A rotor, row by row in Fourier space

(a) A particle on a ring has H = p² + V on 2π-periodic functions, with p = −i d/dθ and V = −cos θ. Enclose its lowest energy E₀.
(b) As in (a), with H = (p − 1/4)² + V.

Bounds are rounded outwards (lower ones down, upper ones up). Gaps and percentages come from the rounded numbers as printed.

(a) On e^(inθ), H has the diagonal dₙ = n², with −1/2 at distance 1. For weights wₙ > 0, 2|ab| ≤ ta² + b²/t with t = wₘ/wₙ on each link shows that H ≥ E if (dₙ − E)wₙ ≥ Σ|Hₙₘ|wₘ, summed over m ≠ n, in every row. Start from w = 1 and raise the weights to the least integers that work.

For E = −1/2 the weights are 2 at n = 0, …, 0, and by symmetry half the rows suffice:
  n = 0: (1/2)·2 = 1 ≥ (1/2)(1 + 1) = 1
Further out w = 1, the left side is at least 3/2 and the right at most 3/2. So E₀ ≥ −1/2 = −0.5.

For E = −2/5 the weights are 4, 10, 4 at n = −1, …, 1, and by symmetry half the rows suffice:
  n = 0: (2/5)·10 = 4 ≥ (1/2)(4 + 4) = 4
  n = 1: (7/5)·4 = 28/5 ≥ (1/2)(10 + 1) = 11/2
Further out w = 1, the left side is at least 22/5 and the right at most 5/2. So E₀ ≥ −2/5 = −0.4.

The amplitudes 1, 6, 15, 6, 1 from n = −2 give E₀ ≤ [4 + 36 + 36 + 4 − (6 + 90 + 90 + 6)]/(1 + 36 + 225 + 36 + 1) = −112/299 < −0.3745.

So −0.4000 ≤ E₀ ≤ −0.3745, a gap of 4.1% of the zero-point energy (0.622). Numerically (uncertified) E₀ ≈ −0.37849. On the same scale the lower bounds −0.5000 and −0.4000 miss it by 20% and 3.5%, and the upper by 0.64%.

(b) On e^(inθ), H has the diagonal dₙ = (n − 1/4)², with −1/2 at distance 1.

For E = −1/2 the weights are 3, 2 at n = 0, …, 1:
  n = 0: (9/16)·3 = 27/16 ≥ (1/2)(1 + 2) = 3/2
  n = 1: (17/16)·2 = 17/8 ≥ (1/2)(3 + 1) = 2
Further out w = 1, the left side is at least 33/16 and the right at most 2. So E₀ ≥ −1/2 = −0.5.

For E = −3/8 the weights are 8, 30, 18, 3 at n = −1, …, 2:
  n = −1: (31/16)·8 = 31/2 ≥ (1/2)(1 + 30) = 31/2
  n = 0: (7/16)·30 = 105/8 ≥ (1/2)(8 + 18) = 13
  n = 1: (15/16)·18 = 135/8 ≥ (1/2)(30 + 3) = 33/2
  n = 2: (55/16)·3 = 165/16 ≥ (1/2)(18 + 1) = 19/2
Further out w = 1, the left side is at least 87/16 and the right at most 9/2. So E₀ ≥ −3/8 = −0.375.

The amplitudes 2, 8, 5, 1 from n = −1 give E₀ ≤ [25/4 + 4 + 225/16 + 49/16 − (16 + 40 + 5)]/(4 + 64 + 25 + 1) = −269/752 < −0.3577.

So −0.3750 ≤ E₀ ≤ −0.3577, a gap of 2.7% of the zero-point energy (0.636). Numerically (uncertified) E₀ ≈ −0.36371. On the same scale the lower bounds −0.5000 and −0.3750 miss it by 21% and 1.8%, and the upper by 0.94%.